80 spins with all-to-all anisotropic exchange: bounds from sums of squares

80 spins ½ in a fully symmetric state have antiferromagnetic couplings along x and ferromagnetic ones along y, in a field (0, 0, 200). On the 81 states of S = 40, with [S_x, S_y] = iS_z,
H = 2 S_x² − 3 S_y² − 200 S_z.
Bound the lowest eigenvalue E.

Bounds are rounded outwards (lower ones down, upper ones up). Gaps and percentages come from the printed numbers, unless stated otherwise.

A coherent state along the unit vector n has ⟨S_x²⟩ = 1580 n_x² + 20, so ⟨H⟩ = 3160 n_x² − 4740 n_y² − 8000 n_z − 20. At n = (0, 0.54, √0.7084), E ≤ −8135.5. At the unrounded minimum the curvatures of ⟨H⟩/S are 68.22 and 395.0, so harmonic fluctuations would lower its −8135.53 by (√395.0 − √68.22)²/4, to −8169.26 (uncertified). With m the projection on the unrounded best n, the states m = 39 and 38 lie 232 and 462 above m = 40, and |⟨40|H|38⟩| ≈ 116. Mixing m ≥ 38 gives E ≤ −8163.21, m ≥ 36 gives E ≤ −8169.06, m ≥ 32 gives E ≤ −8172.02 and m ≥ 24 gives E ≤ −8173.12.

Berezin–Lieb. H is an integral over coherent-state projectors, which resolve the identity, of a function found by S_x → 41 n_x and S_x² → 41·41.5 n_x² − 20.5. So E is at least that function's minimum on the sphere. The function is 3403 n_x² − 5104.5 n_y² − 8200 n_z + 20.5. Adding 5104.5 (n² − 1) and completing squares, E ≥ 20.5 − 5104.5 − 4100²/5104.5 ≥ −8377.2.

Real squares. Adding 3 times the Casimir S_x² + S_y² + S_z² = 1640 gives H + 4920 = 5 S_x² + 3 S_z² − 200 S_z. Completing each square, E ≥ −4920 − 100²/3 ≥ −8253.4. Equality would need the sharp values S_x = 0 and S_z ≈ 33.3, against ΔS_x ΔS_y ≥ |⟨S_z⟩|/2 ≈ 16.65.

Complex squares are positive too, and bring in the commutators:
A = 5.006 S_x + 0.17 iS_y, A†A = 25.060036 S_x² + 0.0289 S_y² − 0.85102 S_z,
B = 3.006 S_z − 99.915, B†B = 9.036036 S_z² − 600.68898 S_z + 9983.007225.
With 3.006 times the Casimir,
H + 4929.84 = 5.006 S_x² + 0.006 S_y² + 3.006 S_z² − 200 S_z = A†A/5.006 + B†B/3.006 + r S_y² − 99.915²/3.006,
where r = 0.006 − 0.17²/5.006 ≈ 0.00023 > 0. So E ≥ −4929.84 − 99.915²/3.006 ≥ −8250.87.

Diagonalization gives E ≤ −8176.75, which is about 41.2 below the best coherent state's −8135.53. Gaps are shares of that 41.2. The ground state's unrounded moments give ⟨A†A/5.006⟩ ≈ 23, ⟨B†B/3.006⟩ ≈ 51 and ⟨r S_y²⟩ ≈ 0.090. The harmonic estimate is too high by 18%. The best sums of squares of polynomials of degree d in the spin give these bounds, beside the (uncertified) moments of their dual solutions. Each row has its own certificate, which isn't printed, so d = 1 can beat the rounded squares above.
d | operators | E ≥ | gap | ⟨S_x²⟩ | ⟨S_y²⟩ | ⟨S_z²⟩ | ⟨S_z⟩ | time
1 | 4 | −8250.73 | 180% | 0.52 | 533.69 | 1105.80 | 33.25 | 20 ms
2 | 9 | −8182.24 | 13% | 4.97 | 409.73 | 1225.30 | 34.81 | 60 ms
3 | 16 | −8177.75 | 2.4% | 5.38 | 403.20 | 1231.42 | 34.89 | 0.2 s
4 | 25 | −8176.89 | 0.34% | 5.40 | 399.72 | 1234.88 | 34.94 | 0.5 s
exact | – | −8176.76 | – | 5.36 | 398.37 | 1236.27 | 34.96 | –

For other spins, with the linear terms multiplied by S/40, the energy, that scale and each method's gap are below. The row S = 40 uses the figures above, and the others unrounded ones.
S | E ≤ | scale | Berezin–Lieb | real squares | d = 1 | d = 2
10 | −524.6 | 15.4 | 316% | 89% | 75% | 0.45%
20 | −2062.3 | 27.6 | 347% | 112% | 104% | 2.5%
40 | −8176.7 | 41.2 | 487% | 186% | 180% | 13%
80 | −32606.9 | 69.7 | 586% | 239% | 235% | 16%